Blume–Capel model on the stretched triangular lattice, with J₁, J₂, J₄, h and D

The infinite stretched triangular lattice consists of the integer points (x, y) with x + y even, with metric R² = x² + 5y². Each site has a spin S = 0 or ±1, and H = Σ J SᵢSⱼ + Σ D Sᵢ² − Σ h Sᵢ, counting each pair once, with couplings labelled by symmetry class.

class | R² | example | pairs per site
1 | 4 | (0,0) to (2,0) | 1
2 | 6 | (0,0) to (1,1) | 2
4 | 16 | (0,0) to (4,0) | 1

Bound the ground-state energy per site, E₀, for (J₁, J₂, J₄, h, D) = (5, 3, 5, 1, 6), (8, −5, 1, 1, 6), (10, 3, −1, 22, 5) and (10, 4, 7, 4, 6).

With spatial averages M = ⟨S⟩, Q = ⟨S²⟩ and C = ⟨SᵢSⱼ⟩, the energy per site is E = J₁C₁ + 2J₂C₂ + J₄C₄ − hM + DQ. An inequality that holds in every state of a small cluster can be averaged over all the cluster's symmetry images. That makes it a linear constraint on these moments in any configuration, periodic or not. Below, a, b, c, … are the values on a cluster's sites, in order, and brackets give the classes of their pairs. Each step adds a constraint that the last optimum violates, and minimizes E again. The steps were picked from a wider search, with the final certificate known.

For (5, 3, 5, 1, 6), E = −M + 6Q + 5C₁ + 6C₂ + 5C₄. Term by term, E ≥ −17 at the moments (M, Q, C₁, C₂, C₄) = (1, 0, −1, −1, −1).
On the site a (0,0), the integer N = a has ⟨N⟩ = M and ⟨N²⟩ = Q, so N(N−1) ≥ 0 gives L₁ = −M + Q ≥ 0. It was −1 at the last optimum; now linear programming gives E ≥ −16 at (0, 0, −1, −1, −1).
On (0,0), (4,0) [in class 4], (a+b)(a+b+1) ≥ 0 gives L₂ = M + Q + C₄ ≥ 0. It was −1; now E ≥ −27/2 at (1/2, 1/2, −1, −1, −1).
On (0,0), (1,1) [in class 2], (a+b)(a+b−1) ≥ 0 gives L₃ = −M + Q + C₂ ≥ 0. It was −1; now E ≥ −10 at (0, 1, −1, −1, −1).
On the straight row a (−2,0), b (0,0), c (2,0) [ab, bc in class 1; ac in 4], a² + c² + ab + 2ac + bc ≥ 0 in all 3³ states, so L₄ = Q + C₁ + C₄ ≥ 0. It was −1; now E ≥ −5 at (0, 1, −1, −1, 0).
On (0,0), (2,0), (1,1) [ab in 1; ac, bc in 2], ab + ac + bc ≥ −1 in all 3³ states, so L₅ = 1 + C₁ + 2C₂ ≥ 0. It was −2; now E ≥ −3 at (1/5, 4/5, 1/5, −3/5, −1).
On the sites of L₂, (a+b)(a+b−1) ≥ 0 gives L₆ = −M + Q + C₄ ≥ 0. It was −2/5; now E ≥ −5/2 at (0, 1/2, 0, −1/2, −1/2).
On the sites of L₅, a² + b² + 2c² + 2ab + 3ac + 3bc ≥ 0 in all 3³ states, so L₇ = 2Q + C₁ + 3C₂ ≥ 0. It was −1/2; now E ≥ −9/4 at (0, 3/4, 0, −1/2, −3/4).
The certificate is E + 9/4 = (7/8)L₂ + (9/4)L₄ + (9/4)L₅ + (15/8)L₆ + (1/2)L₇, in which no term is negative. From above, a search of periodic cells suggests S = 0 where x ≡ 0, 4 mod 8; S = −1 for 1, 3, 6; otherwise S = +1 (8-site cell). Per cell SᵢSⱼ sums to 0 over 8, −8 over 16 and −6 over 8 pairs, which matches the optimum, so E₀ = −9/4.
Relative to the ordering energy (a uniformly random configuration’s energy minus this one’s), 4 + 9/4 = 25/4, the gap went 236%, 220%, 180%, 124%, 44%, 12%, 4.0%, 0, and dropping one constraint reopens it to 5.6% (L₂), 36% (L₄), 12% (L₅), 12% (L₆) or 4.0% (L₇). For general couplings the multipliers are (4J₂ + 5J₄ − 4J₁ − 4h − D)/8 on L₂, (4J₁ − 4J₂ − J₄ + D)/4 on L₄, (4J₂ + 3J₄ − 3D)/4 on L₅, (4J₂ + 5J₄ + 4h − 4J₁ − D)/8 on L₆ and (D − J₄)/2 on L₇. Varying h alone, the proof holds for −11/4 ≤ h ≤ 11/4.

For (8, −5, 1, 1, 6), E = −M + 6Q + 8C₁ − 10C₂ + C₄. With L₁ to L₇, E ≥ −17 at (0, 0, −1, 1, 1).
On the sites of L₅, (a+b−c)(a+b−c−1) ≥ 0 gives L₈ = −M + 3Q + 2C₁ − 4C₂ ≥ 0. It was −6; now E ≥ −6 at (−1, 1, −1, 1/2, 0).
On the sites of L₅, (a+b−c)(a+b−c+1) ≥ 0 gives L₉ = M + 3Q + 2C₁ − 4C₂ ≥ 0. It was −2; now E ≥ −9/2 at (0, 1, −1, 1/4, 0).
On the sites of L₄, (a+b+c)(a+b+c−1) ≥ 0 gives L₁₀ = −3M + 3Q + 4C₁ + 2C₄ ≥ 0. It was −1; now E ≥ −4 at (0, 1, −1, 1/4, 1/2).
On the sites of L₅, ab − ac − bc ≥ −1 in all 3³ states, so L₁₁ = 1 + C₁ − 2C₂ ≥ 0. It was −1/2; now E ≥ −3 at (0, 2/3, −1, 0, 1).
On the sites of L₅, a² + b² + 2ab − ac − bc ≥ 0 in all 3³ states, so L₁₂ = Q + C₁ − C₂ ≥ 0. It was −1/3; now E ≥ −7/3 at (0, 2/3, −1/3, 1/3, −1/3).
The certificate is E + 7/3 = (1/6)L₈ + (2/3)L₉ + (1/2)L₁₀ + (7/3)L₁₁ + 2L₁₂. Take S = −1 where x ≡ 0, 1 mod 6; S = +1 for 3, 4; otherwise S = 0 (6-site cell). Per cell SᵢSⱼ sums to −2 over 6, 4 over 12 and −2 over 6 pairs, which matches the optimum, so E₀ = −7/3.
Relative to the ordering energy, 4 + 7/3 = 19/3, the gap went 232%, 58%, 34%, 26%, 11%, 0, and dropping one constraint reopens it to 2.6% (L₈), 11% (L₁₀), 18% (L₁₁) or 11% (L₁₂). Dropping just L₉ costs nothing. As C₄ = −1/3 − (1/3)L₈ + (7/6)L₉ + (1/2)L₁₀ + (1/3)L₁₁ − 4L₁₂, any configuration within ε of E₀ has −1/3 − 2ε ≤ C₄ ≤ −1/3 + (7/4)ε.

For (10, 3, −1, 22, 5), E = −22M + 5Q + 10C₁ + 6C₂ − C₄. With L₁ to L₁₂, E ≥ −23 at (1, 1, −1/2, 0, 1).
On (0,0), (2,0) [in class 1], −a − b + ab ≥ −1 in all 3² states, so L₁₃ = 1 − 2M + C₁ ≥ 0. It was −3/2; now E ≥ −31/3 at (1/3, 2/3, −1/3, −1/3, 1).
On the sites of L₅, (a+b+c−1)(a+b+c−2) ≥ 0 gives L₁₄ = 2 − 9M + 3Q + 2C₁ + 4C₂ ≥ 0. It was −1; now E ≥ −397/41 at (8/41, 20/41, −25/41, −5/41, 1).
On a (−2,0), b (0,0), c (2,0), d (−1,1), e (1,1), add these lines, whose means follow the arrows:
  −2(a + c) − 3(d + e) − 4b → −14M
  2b² + a² + c² + d² + e² → 6Q
  2(ab + bc + de) → 6C₁
  2(ad + bd + be + ce) → 8C₂
  −ac → −C₄
Over 3⁵ states the least sum is −3, so L₁₅ = 3 − 14M + 6Q + 6C₁ + 8C₂ − C₄ ≥ 0. It was −100/41; now E ≥ −8 at (1/2, 1/2, 0, 1/4, 1).
On the sites of L₁₅, add:
  −2(a + c) − 3(d + e) − 4b → −14M
  2(a² + b² + c²) + d² + e² → 8Q
  2(ab + bc + de) → 6C₁
  2(ad + bd + be + ce) → 8C₂
  −2ac → −2C₄
Over 3⁵ states the least sum is −2, so L₁₆ = 1 − 7M + 4Q + 3C₁ + 4C₂ − C₄ ≥ 0. It was −1/2; now E ≥ −31/4 at (1/2, 1, 0, −1/8, 1).
On the sites of L₁₅, add:
  −2(a + c) − 8(b + d + e) → −28M
  2(b² + d² + e²) + a² + c² → 8Q
  4de + ab + bc → 6C₁
  4(bd + be) + 2(ad + ce) → 12C₂
  −2ac → −2C₄
Over 3⁵ states the least sum is −8, so L₁₇ = 4 − 14M + 4Q + 3C₁ + 6C₂ − C₄ ≥ 0. It was −3/4; now E ≥ −54/7 at (3/7, 5/7, −1/7, 0, 3/7).
The certificate is E + 54/7 = (118/21)L₁₃ + (1/21)L₁₄ + (3/7)L₁₅ + (11/21)L₁₆ + (1/21)L₁₇. Take S = −1 where x ≡ 0 mod 7; S = 0 for 3, 4; otherwise S = +1 (7-site cell). Per cell SᵢSⱼ sums to −1 over 7, 0 over 14 and 3 over 7 pairs, which matches the optimum, so E₀ = −54/7.
Relative to the ordering energy, 10/3 + 54/7 = 232/21, the gap went 138%, 24%, 18%, 2.6%, 0.32%, 0, and dropping one constraint reopens it to 29% (L₁₃), 0.13% (L₁₄), 2.6% (L₁₅), 2.1% (L₁₆) or 0.32% (L₁₇). For general couplings the multipliers are (11J₁ − 35J₂ + 2J₄ + 5h + D)/21 on L₁₃, (26J₄ + 2h + 13D − 4J₁ − 14J₂)/21 on L₁₄, (2J₁ + 7J₂ + J₄ − h − 3D)/7 on L₁₅, (h + 17D − 2J₁ − 28J₂ − 8J₄)/21 on L₁₆ and (7J₂ + 2h − 4J₁ − 16J₄ − 8D)/21 on L₁₇. Varying J₄ alone, the proof holds for −27/26 ≤ J₄ ≤ −15/16.

For (10, 4, 7, 4, 6), E = −4M + 6Q + 10C₁ + 8C₂ + 7C₄. With L₁ to L₁₇, E ≥ −28/5 at (1/5, 1, −1/5, −2/5, −4/5).
On the straight row a (−4,0), b (−2,0), c (0,0), d (2,0), e (4,0), add:
  −(a + e) − 2c → −4M
  2c² + b² + d² → 4Q
  2(bc + cd) + ab + de → 6C₁
  2(ac + bd + ce) → 6C₄
Over 3⁵ states the least sum is −2, so L₁₈ = 1 − 2M + 2Q + 3C₁ + 3C₄ ≥ 0. It was −2/5; now E ≥ −36/7 at (1/7, 5/7, −1/7, −3/7, −4/7).
On a (−2,0), b (0,0), c (2,0), d (4,0), e (−1,1), f (3,1), add:
  −(a + b + c + d + e + f) → −6M
  2(b² + c²) + a² + d² + e² + f² → 8Q
  2(ab + cd) + bc → 5C₁
  2(ae + be + cf + df) → 8C₂
  2(ac + bd) → 4C₄
Over 3⁶ states the least sum is −1, so L₁₉ = 1 − 6M + 8Q + 5C₁ + 8C₂ + 4C₄ ≥ 0. It was −4/7; now E ≥ −56/11 at (1/11, 9/11, −1/11, −5/11, −8/11).
The certificate is E + 56/11 = (20/11)L₄ + (40/11)L₅ + (8/11)L₆ + (15/11)L₁₈ + (1/11)L₁₉. Take S = 0 where x ≡ 0, 4 mod 11; S = −1 for 1, 3, 6, 9; otherwise S = +1 (11-site cell). Per cell SᵢSⱼ sums to −1 over 11, −10 over 22 and −8 over 11 pairs, which matches the optimum, so E₀ = −56/11.
Relative to the ordering energy, 4 + 56/11 = 100/11, the gap went 5.6%, 0.57%, 0, and dropping one constraint reopens it to 1.8% (L₄), 16% (L₅), 0.94% (L₆), 5.6% (L₁₈) or 0.57% (L₁₉). The simpler choice of S = −1 where 3x − y ≡ 0, 2 mod 8; otherwise S = +1 (4-site cell) has moments (0, 1, 0, −1/2, −1), so the certificate's nonzero term is L₁₉ = 1, and it lies (1/11)·1 = 1/11 above the lower bound.

The searches whose results were kept took 0.9 s.